Lowest level of a polyomino of 19 squares with repulsive, free and hard walls

· · A B · ·
C D E F G H
I J K L M N
O P Q R S ·

In the union of these 19 unit squares, a particle has the energy ∫|∇ψ|² + ∮αψ², so that ∂ψ/∂n + αψ = 0 on the boundary. Here α = ∞ (hard, ψ = 0) along the right of S; α = 0 (free, or Neumann) along the left of CIO and the right of HN; and α = 1 on every other wall. Bound the lowest eigenvalue λ, in the continuum. Which shared edges matter most to the lower bound?

Bounds are rounded outwards (lower ones down, upper ones up). Gaps and losses come from the printed bounds.

Along a straight run of squares, the energy per unit probability is at least the lowest level of an interval with the same length and end coefficients.

direction | runs | length | α at the ends | level ≥
along x | AB | 2 | 1, 1 | 0.740
along x | CDEFGH, IJKLMN | 6 | 0, 0 | 0
along x | OPQRS | 5 | 0, ∞ | 0.098
along y | AEKQ, BFLR | 4 | 1, 1 | 0.289
along y | CIO, DJP, GMS | 3 | 1, 1 | 0.434
along y | HN | 2 | 1, 1 | 0.740

No square's two runs are cheaper than E's, so slicing gives λ ≥ 0.289.

From above, try a piecewise bilinear ψ with these corner values:

 ·  ·  3  5  3  ·  ·
10 10  9 10  6  4  3
18 17 16 13  9  5  4
18 17 15 12  8  0  3
10 10  9  7  4  0  ·

Summed over A to S, ∫|∇ψ|² = (196 + 154 + 340 + 300 + 172 + 150 + 82 + 12 + 6 + 16 + 60 + 102 + 286 + 76 + 340 + 268 + 220 + 196 + 256)/6 = 1616/3 and ∫ψ² = (1738 + 1372 + 6976 + 6234 + 5266 + 3324 + 1336 + 582 + 11028 + 9514 + 7086 + 4020 + 1228 + 358 + 6976 + 5986 + 4270 + 2260 + 448)/36 = 40001/18. The integral of ψ² is 1844/3 where α = 1. So λ ≤ 20760/40001 ≤ 0.5190.

Hersch's method gives each shared edge its own number p, and adds p∫ψ² over that edge to the energy on one side and −p∫ψ² on the other, which changes nothing in total. Each square then separates into intervals with these Robin coefficients at their ends (α at walls), and λ is at least the lowest square's level. The table gives each interval's two coefficients and its ground state, with rounded constants and coordinates measured within the square, and adds up the exact levels, each rounded down.

square | x ends: ground state | y ends: ground state | level ≥
A | (1, 0.104): cos(0.932x − 0.82) | (−0.713, 1): sinh(0.624(1−y) + 0.73) | 0.868 − 0.390 = 0.478
B | (−0.104, 1): cos(0.777x + 0.13) | (−0.572, 1): sinh(0.355(1−y) + 0.37) | 0.603 − 0.127 = 0.476
C | (0, 0.036): cos(0.189x) | (−0.22, 1): sin(0.665(1−y) + 0.59) | 0.035 + 0.441 = 0.476
D | (−0.036, 0.042): cos(0.0669x + 0.49) | (−0.198, 1): cos(0.688y + 0.28) | 0.004 + 0.473 = 0.477
E | (−0.042, 0.157): cos(0.323x + 0.13) | (−0.157, 0.713): cos(0.611y + 0.25) | 0.104 + 0.373 = 0.477
F | (−0.157, 0.339): cos(0.348x + 0.42) | (−0.101, 0.572): cos(0.597y + 0.17) | 0.121 + 0.355 = 0.476
G | (−0.339, 0.226): cosh(0.444(1−x) + 0.56) | (−0.051, 1): cos(0.821y + 0.062) | −0.197 + 0.674 = 0.477
H | (−0.226, 0): cosh(0.494(1−x)) | (−0.014, 1): cos(0.850y + 0.016) | −0.245 + 0.722 = 0.477
I | (0, 0.044): cos(0.208x) | (0.231, 0.22): cos(0.659y − 0.34) | 0.043 + 0.434 = 0.477
J | (−0.044, 0.107): cos(0.239x + 0.18) | (0.238, 0.198): cos(0.648y − 0.35) | 0.057 + 0.420 = 0.477
K | (−0.107, 0.214): cos(0.285x + 0.36) | (0.255, 0.157): cos(0.629y − 0.38) | 0.081 + 0.396 = 0.477
L | (−0.214, 0.398): cos(0.305x + 0.61) | (0.306, 0.101): cos(0.620y − 0.46) | 0.093 + 0.384 = 0.477
M | (−0.398, 0.257): cosh(0.505(1−x) + 0.56) | (0.875, 0.051): cos(0.856y − 0.80) | −0.256 + 0.732 = 0.476
N | (−0.257, 0): cosh(0.530(1−x)) | (1, 0.014): cos(0.871y − 0.85) | −0.281 + 0.757 = 0.476
O | (0, 0.053): cos(0.228x) | (1, −0.231): sin(0.652y + 0.58) | 0.052 + 0.425 = 0.477
P | (−0.053, 0.123): cos(0.249x + 0.21) | (1, −0.238): sin(0.645y + 0.57) | 0.062 + 0.415 = 0.477
Q | (−0.123, 0.244): cos(0.296x + 0.39) | (1, −0.255): sin(0.625y + 0.56) | 0.087 + 0.390 = 0.477
R | (−0.244, 0.564): cos(0.406x + 0.54) | (1, −0.306): sin(0.560y + 0.51) | 0.164 + 0.313 = 0.477
S | (−0.564, ∞): sin(1.10(1−x)) | (1, −0.875): sinh(0.849y + 1.3) | 1.199 − 0.722 = 0.477

Hence λ ≥ 0.476, set by B, C, F, M and N. Subdividing tightens this. Each row below uses the optimal p on its grid for the lower bound, and Rayleigh–Ritz with piecewise biquadratic functions for the upper one. Graded parts grow as 1:3:5:… from both ends.

parts per side | numbers p | functions | lower | upper | gap/upper | time
1 | 28 | 94 | 0.477 | 0.493 | 3.2% | 9 ms
2 equal | 132 | 340 | 0.4817 | 0.4908 | 1.9% | 20 ms
4 graded | 568 | 1288 | 0.4850 | 0.4891 | 0.84% | 60 ms
8 graded | 2352 | 5008 | 0.4867 | 0.4884 | 0.35% | 0.2 s
16 graded | 9568 | 19744 | 0.48746 | 0.48815 | 0.14% | 1.2 s

The undivided squares give 0.4776 with optimal p. Here one edge at a time is held at p = 0, a plain Neumann cut, and the others are re-optimized.

edge | size of its best p | λ ≥ | loss
A–E | 0.71 | 0.4474 | 0.0302
M–S | 0.87 | 0.4578 | 0.0198
B–F | 0.57 | 0.4609 | 0.0167
I–O | 0.23 | 0.4627 | 0.0149
C–I | 0.22 | 0.4638 | 0.0138
R–S | 0.56 | 0.4681 | 0.0095
L–M | 0.40 | 0.4684 | 0.0092
J–P | 0.24 | 0.4693 | 0.0083
K–Q | 0.26 | 0.4702 | 0.0074
F–G | 0.34 | 0.4704 | 0.0072
L–R | 0.31 | 0.4711 | 0.0065
D–J | 0.20 | 0.4716 | 0.0060
K–L | 0.21 | 0.4724 | 0.0052
Q–R | 0.24 | 0.4732 | 0.0044

No other edge costs more than the last row. The largest p, 0.87 at M–S, isn't the most needed: its two squares hold 2.9% of the best trial state, and those of A–E hold 8.5%.